Two-orbital bosons with pair exchange on the square lattice at filling 1/2

Each site of the infinite square lattice holds any number of bosons a and b, with n = n_a + n_b. A site has 4 neighbours.
H = −Σ_⟨ij⟩ K_ij + Σ u_i, with K_ij = a_i†a_j + b_i†b_j + h.c. and u = 22n(n − 1) − 2(a†² + b†²)(a² + b²).
Bound e, the lowest energy per site at mean density ⟨n⟩ = 1/2.

Bounds and percentage ranges are rounded outwards (lower ends down, upper ends up). Gaps and other percentages come from the printed numbers.

Anderson's bound writes H as a sum of overlapping cluster Hamiltonians h, each at least its lowest level. Single bonds need no chemical potential here. Each h conserves N = Σ n, so small N can be diagonalized (levels at or near the minimum are rounded down, to certified floors). For the tail of large N, h is bounded by a sum of one-site floors, since ±K_ij ≤ n_i + n_j, and (a†² + b†²)(a² + b²) ≤ n² gives u ≥ −22n + 20n².
A bond has h = −K₁₂ + ¼(u₁ + u₂). On |b, b⟩, |a, b⟩, |a, a⟩, |b², 0⟩, |ab, 0⟩, |a², 0⟩ (symmetrized) it is [0, 0, 0, −2, 0, 0; 0, 0, 0, 0, −2, 0; 0, 0, 0, 0, 0, −2; −2, 0, 0, 10, 0, −1; 0, −2, 0, 0, 11, 0; 0, 0, −2, −1, 0, 10]. For N = 0…2 the lowest levels are 0, −1.0001, −0.424. For whole n the floor is 5n² − 6.5n ≥ 8n − 9.5 on each end, so h ≥ 8N − 19, which is at least 5 from N = 3 on. So e ≥ 2 × (−1.0001) ≥ −2.001.

For the star of bonds around a site, let h be 0.51u + 0.31n at the centre, plus the mean of 0.49u + 0.26n − 2K over its 4 neighbours. For N = 0…6 the lowest levels are 0, −0.82, −1.0671, −1.0666, −0.832, 0.046, 4.218. For whole n the floor is 10.2n² − 12.91n ≥ 5n − 7.71 on the centre and 2.45n² − 3.13n ≥ 5n − 6.46 on each of 4 tips, so h ≥ 5N − 33.55, which is at least 1.45 from N = 7 on. The stars add up to H with u replaced by u + 0.57n, so e ≥ −0.285 − 1.0671 ≥ −1.353.

Trial states bound e from above. The best Gutzwiller product of one-site states that was found has probabilities P(0), P(1), … ≈ 0.503, 0.494, 0.003, <0.001, … with a condensate amplitude of 0.55. From its unrounded amplitudes, on-site energy 0.1068 and hopping −1.2115 give e ≤ −1.104. Products of clusters of 2 sites, holding 1/4 of the bonds, give −1.125. Those of 4 sites, holding 1/2 of the bonds, give −1.148.

In the table, a cluster's bonds first have equal weights within a class, each with its share of its ends. Then each u, n and bond gets its own weight. The chemical potential is optimized for every entry. Sectors up to the listed N are certified one by one, on symmetric states, which hold the lowest level by Perron–Frobenius. Gaps from the reweighted bounds to −1.148 are relative to T = 1.25, the size of the hopping energy in the cluster product.
clusters | sites | N ≤ | states in the largest sector | e ≥ (equal) | e ≥ (reweighted) | gap | seconds
bonds | 2 | 18 | 670 | −2.001 | −2.001 | 68% | 0.2
pairs of adjacent bonds | 3 | 5 | 136 | −1.516 | −1.516 | 29% | 0.1
4-rings | 4 | 6 | 269 | −1.513 | −1.513 | 29% | 0.1
stars | 5 | 8 | 1813 | −1.353 | −1.352 | 16% | 0.5
two 4-rings on one bond | 6 | 9 | 42440 | −1.397 | −1.367 | 18% | 28

For the stars, leaving the weights of n or of u unoptimized gives −1.353 or −1.352. With all weights free, also making equivalent sites agree on every P(n) up to n = 4 adds nothing visible. At the reweighted optimum (−1.352) the 5-site cluster has N = 2 and 3 with weights 0.50 and 0.50, and P(n) ≈ 0.503, 0.494, 0.003, <0.001, … on a site of degree 4, against 0.503, 0.495, 0.002, <0.001, … in the cluster product. Thus −1.352 ≤ e ≤ −1.148, and the Gutzwiller bound is too high by 3.5% to 20% of T.

With the hopping scaled by s, using reweighted stars:
s | e ≥ | Gutzwiller e ≤
1/4 | −0.316 | −0.256
1/2 | −0.647 | −0.525
3/4 | −0.993 | −0.808
5/4 | −1.724 | −1.414
3/2 | −2.106 | −1.736
2 | −2.900 | −2.419
As e is concave in s, the true hopping energy at s = 1 is at least (−2.9 + 1.148)/1 = −1.752 and at most (−1.148 + 0.316)/0.75 < −1.109.